A particle in a floor plan of ten rectangles

· A B C ·
D E F G H
I J · · ·

The columns are 3, 1, 3, 4 and 1 wide, and the rows, from the top, 4, 3 and 1 high. Bound the lowest eigenvalue λ of the continuum −∇² in the lettered region, with ψ = 0 on its walls. How is the kinetic energy shared between the directions?

Bounds, including the ranges in percent, are rounded outwards (lower ones down, upper ones up). Gaps and those ranges come from the printed bounds.

Enlarging the region lowers λ, so the enclosing 12×8 box gives λ ≥ π²(1/144 + 1/64) ≥ 0.2227. Rounding it into a disc of the same area 72 also lowers it (Faber–Krahn), so λ ≥ 2.4048²π/72 ≥ 0.2523. Along a wall-to-wall chord of length ℓ, the kinetic energy is at least π²/ℓ² per unit probability. Summed over the axis-parallel chords through a point, 1/ℓ² is 1/144 + 1/64 = 13/576 in E; 1/144 + 1/49 = 193/7056 in F and G; 1/64 + 1/64 = 1/32 in A; 1/64 + 1/49 = 113/3136 in B and C; 1/144 + 1/16 = 5/72 in D; 1/64 + 1/16 = 5/64 in J; and no less in H and I. So λ ≥ 13π²/576 ≥ 0.2227.

The inscribed 8×7 rectangle ABCEFG gives λ ≤ 113π²/3136 ≤ 0.3557. A better trial state mixes the normalized ground states of three rectangles, each extended by zero: u₁ on ABCEFG (8×7, level 0.3557), u₂ on DEFGH (12×3, level 1.166) and u₃ on DEIJ (4×4, level 1.234). Where they overlap, (∫uᵢuⱼ, ∫∇uᵢ·∇uⱼ) is (0.449, 0.122) for u₁u₂; (0.00713, −0.0396) for u₁u₃; (0.319, 0.219) for u₂u₃. These are rounded to the safe side, and ψ = 25u₁ + u₂ + u₃ has ∫ψ² ≥ 650.4445 and ∫|∇ψ|² ≤ 229.2705, so λ ≤ 0.3525.

Hersch's method gives each shared edge its own number p, and adds p∫ψ² over that edge to the energy on one side and −p∫ψ² on the other, which changes nothing in total. Each rectangle then separates into intervals with these Robin coefficients at their ends (∞ at walls), and λ is at least the lowest rectangle's level. The table gives each interval's two coefficients and its ground state, with rounded constants and coordinates measured within the rectangle, and adds up the exact levels, each rounded down.

rectangle | x ends: ground state | y ends: ground state | level ≥
A | (∞, −0.86): sin(0.639x) | (−0.33, ∞): sinh(0.253(4−y)) | 0.4084 − 0.0640 = 0.3444
B | (0.86, 0.01): sin(0.390x + 0.43) | (0.06, ∞): sin(0.428(4−y)) | 0.1522 + 0.1828 = 0.3350
C | (−0.01, ∞): sin(0.386(4−x)) | (0.06, ∞): sin(0.428(4−y)) | 0.1491 + 0.1828 = 0.3319
D | (∞, −0.61): sinh(0.572x) | (0.95, ∞): sin(0.812(3−y)) | −0.3269 + 0.6586 = 0.3317
E | (0.61, −0.38): sinh(0.0409x + 0.067) | (1.68, 0.33): sin(0.584y + 0.33) | −0.0017 + 0.3406 = 0.3389
F | (0.38, 0.02): cos(0.314x − 0.88) | (∞, −0.06): sin(0.482y) | 0.0988 + 0.2326 = 0.3314
G | (−0.02, 1.24): sin(0.315(4−x) + 0.25) | (∞, −0.06): sin(0.482y) | 0.0990 + 0.2326 = 0.3316
H | (−1.24, ∞): sinh(0.869(1−x)) | (∞, ∞): sin(πy/3) | −0.7556 + 1.0966 = 0.3410
I | (∞, −0.11): sin(0.442x) | (∞, −0.95): sin(0.385y) | 0.1956 + 0.1485 = 0.3441
J | (0.11, ∞): sin(1.64(1−x)) | (∞, −1.68): sinh(1.53y) | 2.6825 − 2.3389 = 0.3436

Hence λ ≥ 0.3314, set by F. Subdividing tightens this. Each row below uses the optimal p on its grid for the lower bound, and Rayleigh–Ritz with piecewise biquadratic functions for the upper one. Graded parts grow as 1:3:5:… from both ends.

parts per side | numbers p | functions | lower | upper | gap/upper | time
1 | 12 | 25 | 0.3330 | 0.3459 | 3.7% | 5 ms
2 equal | 64 | 129 | 0.3369 | 0.3426 | 1.7% | 10 ms
4 equal | 288 | 577 | 0.3393 | 0.3420 | 0.79% | 30 ms
8 equal | 1216 | 2433 | 0.3406 | 0.3418 | 0.35% | 90 ms
8 graded | 1216 | 2433 | 0.34111 | 0.34166 | 0.16% | 90 ms
16 graded | 4992 | 9985 | 0.34147 | 0.34164 | 0.050% | 0.4 s

The certificate's 0.3314 closes 89% of the gap between Faber–Krahn's 0.2523 and the upper bound 0.34164.

Let T be the ground state's kinetic energy along the x axis. Multiplying that term by t is the same as dividing lengths along the axis by √t, and the new level is at most 0.34164 + (t − 1)T.

t | lower | upper | hence
0.25 | 0.23763 | 0.23770 | T ≤ 0.139
0.64 | 0.29235 | 0.29253 | T ≤ 0.137
0.81 | 0.31565 | 0.31587 | T ≤ 0.137
1.21 | 0.36945 | 0.36979 | T ≥ 0.132
1.44 | 0.39984 | 0.40024 | T ≥ 0.132
4 | 0.7154 | 0.7167 | T ≥ 0.124

With 0.34147 ≤ λ ≤ 0.34164, T is 38% to 41% of λ along x (the best trial state has 39.5%).